The hyperfine ground state of an organic radical with 9 nuclei

A spin 1/2, S₁, has H = Σ A S₁·I (model values, MHz) with 1 × ¹³C (I = 1/2, A = 50), 2 × ²H (I = 1, A = 40), 4 × ¹H (I = 1/2, A = 15) and 2 × ¹⁹F (I = 1/2, A = 5). Bound the lowest energy E₀.

Bounds are rounded outwards (lower ones down, upper ones up), term by term in the sums for δ. Errors come from the printed bounds.

E₀ is at least the sum of the minima of H's parts, and for spins a ≤ b a dot product lies between −a(b+1) and ab. Nucleus by nucleus, E₀ ≥ −50×(1/2)×(1/2 + 1) − 2×40×(1/2)×(1 + 1) − 4×15×(1/2)×(1/2 + 1) − 2×5×(1/2)×(1/2 + 1) = −170.

Call the groups' total spins S₂ to S₅. A star of bonds has no sign problem, so by Perron–Frobenius the ground state has each at its largest size, K = 1/2 for S₂, 2×1 = 2 for S₃, 4×1/2 = 2 for S₄ and 2×1/2 = 1 for S₅. Lieb–Mattis gives its total spin, S = |1/2 + 2 + 2 + 1 − 1/2| = 5. The collinear state gives E₀ ≤ −(1/2)×(50×1/2 + 40×2 + 15×2 + 5×1) = −70, and group by group E₀ ≥ −50×(1/2)×(1/2 + 1) − 40×(1/2)×(2 + 1) − 15×(1/2)×(2 + 1) − 5×(1/2)×(1 + 1) = −125.

Slice the couplings into nested layers, each with one coupling to a sum of spins S(…):
  10 S₁·S₂ ≥ −10×(1/2)×(1/2 + 1) = −7.5
  25 S₁·S(2,3) ≥ −25×(1/2)×(5/2 + 1) = −43.75
  10 S₁·S(2,3,4) ≥ −10×(1/2)×(9/2 + 1) = −27.5
  5 S₁·S(2,3,4,5) ≥ −5×(1/2)×(11/2 + 1) = −16.25
So E₀ ≥ −95.

For spin 1/2 and A > 0 the ground state has every group up and the central spin down, mixed with single flip-flops. Its energy is −ΣAK/2 − δ, where the secular equation reads δ = Σ A²K/(2ΣAK + 2δ − A). Here 2ΣAK = 280 and A²K = 50²×1/2 = 1250, 40²×2 = 3200, 15²×2 = 450, 5²×1 = 25. The right side falls with δ, so upper and lower bounds alternate, starting from half the largest A:
  δ ≤ 25 gives δ ≥ 1250/280 + 3200/290 + 450/315 + 25/325 ≥ 4.46 + 11.03 + 1.42 + 0.07 = 16.98
  δ ≥ 16.98 gives δ ≤ 1250/263.96 + 3200/273.96 + 450/298.96 + 25/308.96 ≤ 4.74 + 11.69 + 1.51 + 0.09 = 18.03
  δ ≤ 18.03 gives δ ≥ 1250/266.06 + 3200/276.06 + 450/301.06 + 25/311.06 ≥ 4.698 + 11.591 + 1.494 + 0.08 = 17.863
  δ ≥ 17.863 gives δ ≤ 1250/265.726 + 3200/275.726 + 450/300.726 + 25/310.726 ≤ 4.705 + 11.606 + 1.497 + 0.081 = 17.889
So E₀ ≥ −(280/4 + 17.889) = −87.889, and E₀ ≤ −87.863.

From above, couple spins of sizes a and b to c (a ⊗ b → c), step by step. In a coupled state Sᵢ acts as gᵢS(X) (projection theorem), with g = 1 at first. Joining X to Y adds the energy G times the product S(X)·S(Y), where G = Σ A gᵢgⱼ over the bonds between them:
  Align S(2,3) to 5/2: g = 1/5 for spin 1/2 and 4/5 for spin 2.
  Align S(4,5) to 3: g = 1/3 for spin 1 and 2/3 for spin 2.
  S₁ with S(2,3), 1/2 ⊗ 5/2 → 2: product (6 − 0.75 − 8.75)/2 = −1.75, G = 50×(1/5) + 40×(4/5) = 42, energy −73.5; g scales by (0.75 − 1.75)/6 = −1/6 and 7/6.
  S(1,2,3) with S(4,5), 2 ⊗ 3 → 5: product (30 − 6 − 12)/2 = 6, G = 15×(−1/6)×(2/3) + 5×(−1/6)×(1/3) = −35/18, energy −35/3.
So E₀ ≤ −73.5 − 35/3 = −511/6, with S = 5.

Diagonalizing 5 states certifies −87.8840 ≤ E₀ ≤ −87.8839 MHz. Measured from the upper end, and relative to the 17.8839 that it gains below the collinear state, the errors are 459% for nuclei, 208% for groups, 40% for layers, 0.029% for δ's lower bound on E₀ and 15% for the coupled state. At total Sᶻ = 5, ⟨Sᶻ⟩ ≈ −0.385 for S₁, 0.469 for S₂, 1.926 for S₃, 1.991 for S₄ and 1.000 for S₅, which add up to it apart from rounding.